Sturm sequences for 14 bosons that pair into molecules

Atoms a and molecules b are bosons with a†a + 2b†b = 14, and H = Ub†²b² + δb†b + g(b†a² + h.c.). Enclose the two lowest levels E₀ and E₁ for
  (a) U = 1, δ = 2, g = 3
  (b) U = 1, δ = −3, g = 2
  (c) U = 2, δ = −1, g = 3
  (d) U = −2, δ = 2, g = 1

Bounds are rounded outwards (lower ones down, upper ones up), and square roots are rounded up. Percentages come from the rounded numbers as printed, and are rounded up.

(a) In the states with k molecules, for k = 0 to 7, H is tridiagonal, and the squared element from k to k + 1 is cₖ = g²(k + 1)(14 − 2k)(13 − 2k). The diagonal is d = (0, 2, 6, 12, 20, 30, 42, 56), and c = (1638, 2376, 2430, 2016, 1350, 648, 126). With √c ≤ (40.5, 48.8, 49.3, 44.9, 36.8, 25.5, 11.3), Gershgorin gives E₀ ≥ −92.1. Gaussian elimination writes H − E as a sum of squares, weighted by the pivots q₀ = d₀ − E and qₖ₊₁ = dₖ₊₁ − E − cₖ/qₖ. By Sylvester's law of inertia, as many are negative as there are levels below E. They are exact fractions, shown rounded:
E | pivots (rounded) | levels below E
−76 | 76.00, 56.45, 39.91, 27.11, 21.63, 43.60, 103.14, 130.78 | 0
−75 | 75.00, 55.16, 37.93, 22.93, 7.07, −86.01, 124.53, 129.99 | 1
−40 | 40.00, 1.05, −2216.86, 53.10, 22.03, 8.72, 7.71, 79.67 | 1
−39 | 39.00, −1.00, 2421.00, 50.00, 18.68, −3.28, 278.48, 94.55 | 2
So −76 < E₀ < −75 and −40 < E₁ < −39. E₁ − E₀ is 36 to within 2.8%.

(b) The diagonal is d = (0, −3, −4, −3, 0, 5, 12, 21), and c = (728, 1056, 1080, 896, 600, 288, 56). With √c ≤ (27, 32.5, 32.9, 30, 24.5, 17, 7.5), Gershgorin gives E₀ ≥ −69.4.
E | pivots (rounded) | levels below E
−58.3 | 58.30, 42.81, 29.63, 18.86, 10.78, 7.65, 32.66, 77.59 | 0
−58.2 | 58.20, 42.69, 29.46, 18.55, 9.89, 2.51, −44.50, 80.46 | 1
−35.4 | 35.40, 11.84, −57.83, 51.08, 17.86, 6.80, 5.05, 45.32 | 1
−35.3 | 35.30, 11.68, −59.14, 50.56, 17.58, 6.17, 0.62, −34.32 | 2
So −58.3 < E₀ < −58.2 and −35.4 < E₁ < −35.3. E₁ − E₀ is 22.9 to within 0.5%.

(c) The diagonal is d = (0, −1, 2, 9, 20, 35, 54, 77), and c = (1638, 2376, 2430, 2016, 1350, 648, 126). With √c ≤ (40.5, 48.8, 49.3, 44.9, 36.8, 25.5, 11.3), Gershgorin gives E₀ ≥ −96.1.
E | pivots (rounded) | levels below E
−79 | 79.00, 57.27, 39.51, 26.50, 22.91, 55.08, 121.23, 154.96 | 0
−78 | 78.00, 56.00, 37.57, 22.32, 7.69, −62.54, 142.36, 154.11 | 1
−41 | 41.00, 0.05, −48665.00, 50.05, 20.72, 10.85, 35.26, 114.43 | 1
−40 | 40.00, −1.95, 1260.46, 47.07, 17.17, −3.62, 273.21, 116.54 | 2
So −79 < E₀ < −78 and −41 < E₁ < −40. E₁ − E₀ is 38 to within 2.7%.

(d) The diagonal is d = (0, 2, 0, −6, −16, −30, −48, −70), and c = (182, 264, 270, 224, 150, 72, 14). With √c ≤ (13.5, 16.3, 16.5, 15, 12.3, 8.5, 3.8), Gershgorin gives E₀ ≥ −73.8.
E | pivots (rounded) | levels below E
−70.7 | 70.70, 70.13, 66.94, 60.67, 51.01, 37.76, 20.79, 0.03 | 0
−70.6 | 70.60, 70.02, 66.83, 60.56, 50.90, 37.65, 20.69, −0.08 | 1
−51.6 | 51.60, 50.07, 46.33, 39.77, 29.97, 16.59, −0.74, 0.55 | 1
−51.5 | 51.50, 49.97, 46.22, 39.66, 29.85, 16.48, −0.87, −2.41 | 2
So −70.7 < E₀ < −70.6 and −51.6 < E₁ < −51.5. E₁ − E₀ is 19.1 to within 0.6%.